The second gap of the optical superlattice 8 cos 2x − 12 cos 4x

An atom on the infinite line has H = −d²/dx² + V with V = 8 cos 2x − 12 cos 4x, of period π, in recoil units. Bound the gap between bands 2 and 3.

Bounds are rounded outwards (lower ones down, upper ones up). Percentages, and bounds on the gap for this V, come from the printed numbers.

V is even, so by Floquet theory gap n lies between the levels aₙ and bₙ that grow out of cos nx and sin nx. Here they are a₂ and b₂, of period π. Adding the amplitudes gives V ≥ v = −20.

a₂ is the second level among 1, cos 2x, cos 4x, …, where
V × 1 = 8 cos 2x − 12 cos 4x
V cos 2x = 4 − 6 cos 2x + 4 cos 4x − 6 cos 6x
V cos 4x = −6 + 4 cos 2x + 4 cos 6x − 6 cos 8x
V cos 6x = −6 cos 2x + 4 cos 4x + 4 cos 8x − 6 cos 10x
Twice the mean of f(H − E)g, for f and g up to cos 6x, is the matrix

  [−2E, 8, −12, 0]
  [8, −2 − E, 4, −6]
  [−12, 4, 16 − E, 4]
  [0, −6, 4, 36 − E]

At E = 3.532 its pivots in Gaussian elimination (exact in sign) are −7.06, 3.53, 6.78 and −0.0682. As two are negative, min–max gives a₂ < 3.532. On the omitted waves H − E ≥ q² + v − E, where q ≥ 8 is the wave number. So the Schur complement is at least the matrix minus Σ uuᵀ/(q² + v − E), with u each wave's column of couplings. For the lower bound take E = 3.511:

omitted | u | denominator
cos 8x | (0, 0, −6, 4) | 64 − 20 − 3.511 = 40.489
cos 10x | (0, 0, 0, −6) | 100 − 20 − 3.511 = 76.489

The entries that change are
(3, 3): 12.489 − 36/40.489 ≈ 11.59987
(3, 4): 4 + 24/40.489 ≈ 4.59275
(4, 4): 32.489 − 16/40.489 − 36/76.489 ≈ 31.62318

The pivots become −7.02, 3.60, 6.15 and 0.0779. As only one is negative, a₂ ≥ 3.511.

b₂ is the lowest level among sin 2x, sin 4x, sin 6x, …, where
V sin 2x = 6 sin 2x + 4 sin 4x − 6 sin 6x
V sin 4x = 4 sin 2x + 4 sin 6x − 6 sin 8x
V sin 6x = −6 sin 2x + 4 sin 4x + 4 sin 8x − 6 sin 10x
V sin 8x = −6 sin 4x + 4 sin 6x + 4 sin 10x − 6 sin 12x
Up to sin 8x the matrix is

  [10 − E, 4, −6, 0]
  [4, 16 − E, 4, −6]
  [−6, 4, 36 − E, 4]
  [0, −6, 4, 64 − E]

At E = 6.034 its pivots are 3.97, 5.93, 3.86 and −0.148. As one is negative, b₂ < 6.034. For the lower bound take E = 5.991:

omitted | u | denominator
sin 10x | (0, 0, −6, 4) | 100 − 20 − 5.991 = 74.009
sin 12x | (0, 0, 0, −6) | 144 − 20 − 5.991 = 118.009

The entries that change are
(3, 3): 30.009 − 36/74.009 ≈ 29.5226
(3, 4): 4 + 24/74.009 ≈ 4.3243
(4, 4): 58.009 − 16/74.009 − 36/118.009 ≈ 57.4877

The pivots become 4.01, 6.02, 3.97 and 0.142. As none is negative, b₂ ≥ 5.991.

So 2.459 ≤ b₂ − a₂ ≤ 2.523. With other numbers of waves in each sector:

waves | a₂ | b₂ | uncertainty/gap | time
2 | [−4.1, 4.8] | [3.6, 8.1] | 540% | 2 ms
3 | [2.97, 3.93] | [5.86, 6.28] | 56% | 2 ms
4 | [3.511, 3.532] | [5.991, 6.034] | 2.6% | 2 ms
5 | [3.5173, 3.5220] | [5.9997, 6.0018] | 0.27% | 2 ms
6 | [3.518350, 3.518378] | [6.000009, 6.000105] | 0.0050% | 2 ms
7 | [3.5183535, 3.5183609] | [6.0000188, 6.0000214] | 0.00040% | 2 ms

The gap therefore lies in [2.4816579, 2.4816679]. Against b₂ ≈ 6.00002, the upper bound from four waves, 6.03336, is 0.03334 too high and the lower one, 5.99166, is 0.00836 too low. Using the smallest denominator throughout would leave it 0.00921 too low. Aronszajn's projection of V − v on the same waves leaves it 0.00582 too low.

Perturbatively, a₂ − b₂ is about twice the amplitude for scattering from wave number −2 to 2. Keeping only forward steps:
−2 → 0 → 2: 4×4/4 ≈ 4.00
−2 → 2: −6
Twice their sum is about −4.00, which is 1.61 times the true value.

Changing one amplitude:

amplitude of cos 4x | a₂ − b₂
12 | [11.0, 11.1]
0 | [4.08, 4.09]
−6 | [1.16, 1.17]
−12 | [−2.49, −2.48]
−24 | [−9.57, −9.56]
−36 | [−15.5, −15.4]

The change of sign proves that gap 2 closes for some amplitude between −12 and −6.